Effective mass along ∇y from the ground state's density, in a base-centred orthorhombic lattice with space group C222₁

In the infinite continuum, H = −∇² + (∇²√ρ)/√ρ has ground state √ρ, where

ρ = 1 − 0.4 C₁ − 0.6 C₂ − 0.4 C₃
C₁ = cos x cos y
C₂ = cos x sin y sin z
C₃ = sin 2x cos z

The coordinates are the phases of the reciprocal basis vectors, in which ∇² = ∂x² + 1.5∂y² + 2∂z². For small k along ∇y the lowest band is φ|k|². Bound φ = m/m*, which is also a mean-field condensate's superfluid fraction at this density.

Bounds are rounded outwards (lower ones down, upper ones up). Percentages come from the printed numbers.

For periodic u, the state √ρ exp(iκ(y + u)) has energy κ²J, where J = ⟨ρ|∇(y + u)|²⟩ is a mean over the cell. The best u is exact to order κ², so φ = min J/1.5. Subdividing the cell proves 0.24 ≤ ρ ≤ 1.76, so φ ≥ 0.24. By Cauchy–Schwarz, any conserved current also gives a lower bound. A uniform one gives φ ≥ 1/⟨1/ρ⟩ ≥ 0.84, and straight streamlines (Leggett) the mean of each line's harmonic mean, φ ≥ 0.90. At fixed y, ρ averages to 1, so no u(y) improves on φ ≤ 1.

Any u has a residual r = ∇·ρ∇(y + u), and correcting it would lower J by exactly ⟨r (−∇·ρ∇)⁻¹ r⟩. Replacing ρ there by its extremes puts the minimum between J − R/0.24 and J − R/1.76, where R = ⟨r (−∇²)⁻¹ r⟩. These 14 waves are needed, with −∇²f = tf:

wave | t | mean square
f₁ = cos x sin y | 2.5 | 1/4
f₂ = cos x cos y sin z | 4.5 | 1/8
f₃ = sin z | 2 | 1/2
f₄ = sin x sin y cos z | 4.5 | 1/8
f₅ = cos 2x sin z | 6 | 1/4
f₆ = sin 2y | 6 | 1/2
f₇ = cos 2y sin z | 8 | 1/4
f₈ = cos 2x sin 2y | 10 | 1/4
f₉ = sin x cos y sin 2z | 10.5 | 1/8
f₁₀ = cos 2x cos 2y sin z | 12 | 1/8
f₁₁ = sin 3x sin y cos z | 12.5 | 1/8
f₁₂ = sin 2y cos 2z | 14 | 1/4
f₁₃ = cos 2x sin 2y cos 2z | 18 | 1/8
f₁₄ = sin 3x cos y sin 2z | 18.5 | 1/8

∇y·∇C₁ = −1.5 f₁, ∇y·∇C₂ = 1.5 f₂ and ∇y·∇C₃ = 0. So u = 0 has r = 0.6 f₁ − 0.9 f₂ and R = 0.6²×(1/4)/2.5 + 0.9²×(1/8)/4.5 ≈ 0.05850, giving 0.837 ≤ φ ≤ 0.978, which gains nothing from below. Next vary u in f₁ and f₂.

−∇·(C₁∇f₁) = (3/4) f₆ + (5/4) f₈
−∇·(C₂∇f₁) = (1/2) f₅ − (3/4) f₇ − (5/4) f₁₀
−∇·(C₃∇f₁) = (1/4) f₄ + (9/4) f₁₁
−∇·(C₁∇f₂) = (1/2) f₃ + f₅ + (5/4) f₇ + (7/4) f₁₀
−∇·(C₂∇f₂) = (3/8) f₆ + (5/8) f₈ − (7/8) f₁₂ − (9/8) f₁₃
−∇·(C₃∇f₂) = (9/8) f₉ + (17/8) f₁₄

With coefficients c₁ and c₂, J = 1.5 − 0.3 c₁ + 0.225 c₂ + 0.625 c₁² + 0.5625 c₂². Near its minimum, u = 0.24 f₁ − 0.2 f₂ has J ≈ 1.44150 and
r = −0.04 f₃ + 0.024 f₄ − 0.008 f₅ + 0.027 f₆ − 0.208 f₇ + 0.045 f₈ − 0.09 f₉ − 0.32 f₁₀ + 0.216 f₁₁ + 0.105 f₁₂ + 0.135 f₁₃ − 0.17 f₁₄.
Then R ≈ 0.00403 (its largest parts being 34% from f₇, 26% from f₁₀ and 12% from f₁₁), so 0.9498 ≤ φ ≤ 0.9595. The best u has the symmetry of ∇y·∇ρ, and all such waves up to a cutoff give:

symmetrized waves in u | J/1.5 ≤ | φ ≥ | φ ≤ | width/(1 − φ) | time
4 with t ≤ 4.5 | 0.9608 | 0.9504 | 0.9594 | 21% | 8 ms
11 with t ≤ 10.5 | 0.9597 | 0.9531 | 0.9588 | 13% | 1 ms
26 with t ≤ 18.5 | 0.95794 | 0.95717 | 0.95783 | 1.6% | 3 ms
58 with t ≤ 32.5 | 0.95774 | 0.95759 | 0.95772 | 0.31% | 2 ms
130 with t ≤ 56.5 | 0.957697 | 0.957675 | 0.957694 | 0.045% | 8 ms
287 with t ≤ 96 | 0.9576895 | 0.9576881 | 0.9576893 | 0.0028% | 13 ms

So 1.0441799 ≤ m*/m ≤ 1.0441813. Second order in ρ − 1 gives 1 − 0.05850/1.5, which is provably too high, by about 7.8% of 1 − φ. Along ∇x, φ lies in [0.9425, 0.9426], so that direction is heavier. Along ∇z, φ lies in [0.9636, 0.9637], so that direction is lighter.

Changing the modulation gives:

ρ | second order | certified φ
1 − 0.2 C₁ − 0.3 C₂ − 0.2 C₃ | 0.9903 | [0.9900, 0.9901]
1 − 0.6 C₂ − 0.4 C₃ | 0.9850 | [0.9843, 0.9844]
1 − 0.4 C₁ − 0.4 C₃ | 0.9760 | [0.9750, 0.9751]
1 − 0.4 C₁ − 0.6 C₂ | 0.9610 | [0.9584, 0.9585]